Quantum Max Cut on a tree with 9 vertices

On 9 qubits, hᵢⱼ = (1 − SWAPᵢⱼ)/2 projects on a singlet. Bound the top eigenvalue λ of Σ hᵢⱼ over the 8 edges 1–2, 2–3, 2–8, 3–4, 5–6, 6–7, 7–8, 8–9.

Bounds are rounded outwards (lower ones down, upper ones up). Percentages come from the printed bounds, and the share of λ that the matching achieves is rounded down.

Any state's score bounds λ from below. A maximum cut, {1,3,6,8} | {2,4,5,7,9}, takes every edge, and scores 8/2 as a product state. Singlets on the matching 1–2, 3–4, 6–7, 8–9 leave 1/4 on the other edges, and score 4 + 4/4 = 5.

From above, a star of d edges has Σh ≤ (d+1)/2, so the positive parts of 2⟨h⟩ − 1 form a fractional matching. Its dual, yᵢ + yⱼ ≥ 1 with y = 1 on {1,3,6,8} (0 elsewhere), gives λ ≤ (8 + 4)/2 = 6.

Squares of Hermitian operators are nonnegative, and expand by h² = h and {hᵢⱼ, hᵢₖ} = (hᵢⱼ + hᵢₖ − hⱼₖ)/2.
  (9 − 7h₁₂ − 3(h₂₃ + h₂₈))² = 81 − 56h₁₂ − 30(h₂₃ + h₂₈) − 10.5(h₁₃ + h₁₈) − 4.5h₃₈, weight 13
  (9 − 3h₂₃ − 8h₃₄)² = 81 − 33h₂₃ − 68h₃₄ − 12h₂₄, weight 11
  (3 − 2(h₅₆ + h₆₇))² = 9 − 6(h₅₆ + h₆₇) − 2h₅₇, weight 125
  (8 − 2h₂₈ − 5(h₇₈ + h₈₉))² = 64 − 18h₂₈ − 37.5(h₇₈ + h₈₉) − 5(h₂₇ + h₂₉) − 12.5h₇₉, weight 20
The weighted sum is ≥ 0, with constant 13×81 + 11×81 + 125×9 + 20×64 = 4349. Dropping non-edges, each coefficient of −h should reach 750:
  1–2: 13×56 = 728, short by 22
  2–3: 13×30 + 11×33 = 753
  2–8: 13×30 + 20×18 = 750
  3–4: 11×68 = 748, short by 2
  5–6: 125×6 = 750
  6–7: 125×6 = 750
  7–8: 20×37.5 = 750
  8–9: 20×37.5 = 750
Since h ≤ 1, λ ≤ (4349 + 24)/750 < 5.8307.

Diagonalization certifies 5.64581 ≤ λ ≤ 5.64582. Measured from the lower end, the stars are 6.3% off and these squares 3.3%. At level k of a hierarchy, a semidefinite program finds the best sum of squares of degree-k polynomials in Paulis or swaps:
  Pauli level 1 (36 moments): λ ≤ 8.0001, 42% off
  swap level 1 (414 moments, 0.1 s): λ ≤ 5.6610, 0.27% off
  Pauli level 2 (414 moments, 0.2 s): λ ≤ 5.6494, 0.064% off
  swap level 1 plus products of two edges (652 moments, 0.3 s): λ ≤ 5.64589, 0.0014% off

Uncertified ⟨h⟩ at swap level 1 (in brackets, the top eigenstate): 0.88 (0.88) on 1–2, 0.49 (0.49) on 2–3, 0.48 (0.47) on 2–8, 0.93 (0.94) on 3–4, 0.82 (0.83) on 5–6, 0.65 (0.64) on 6–7, 0.63 (0.61) on 7–8, 0.78 (0.79) on 8–9. The relaxation puts 7.504 on the 21 pairs within {1,2,3,4,7,8,9}, where a total spin ≥ 1/2 allows (7 − 1)(7 + 3)/8 = 7.5. That constraint alone gives 5.6609, closing 1% of the gap.

Total spin 9/2 scores 0. For each lower total spin S, the top eigenvalue, and its bound from swap level 1 with ⟨hS²⟩ = S(S+1)⟨h⟩ imposed:
  S = 7/2, irrep [8,1], dimension 9 − 1 = 8: 2.348; bound 2.348
  S = 5/2, irrep [7,2], dimension 36 − 9 = 27: 3.941; bound 4.037
  S = 3/2, irrep [6,3], dimension 84 − 36 = 48: 5.055; bound 5.220
  S = 1/2, irrep [5,4], dimension 126 − 84 = 42: 5.646; bound 5.661
Only S = 1/2 has a bound reaching λ.

By the printed squares alone, the matching achieves 5/5.8307 ≥ 85.7% of λ.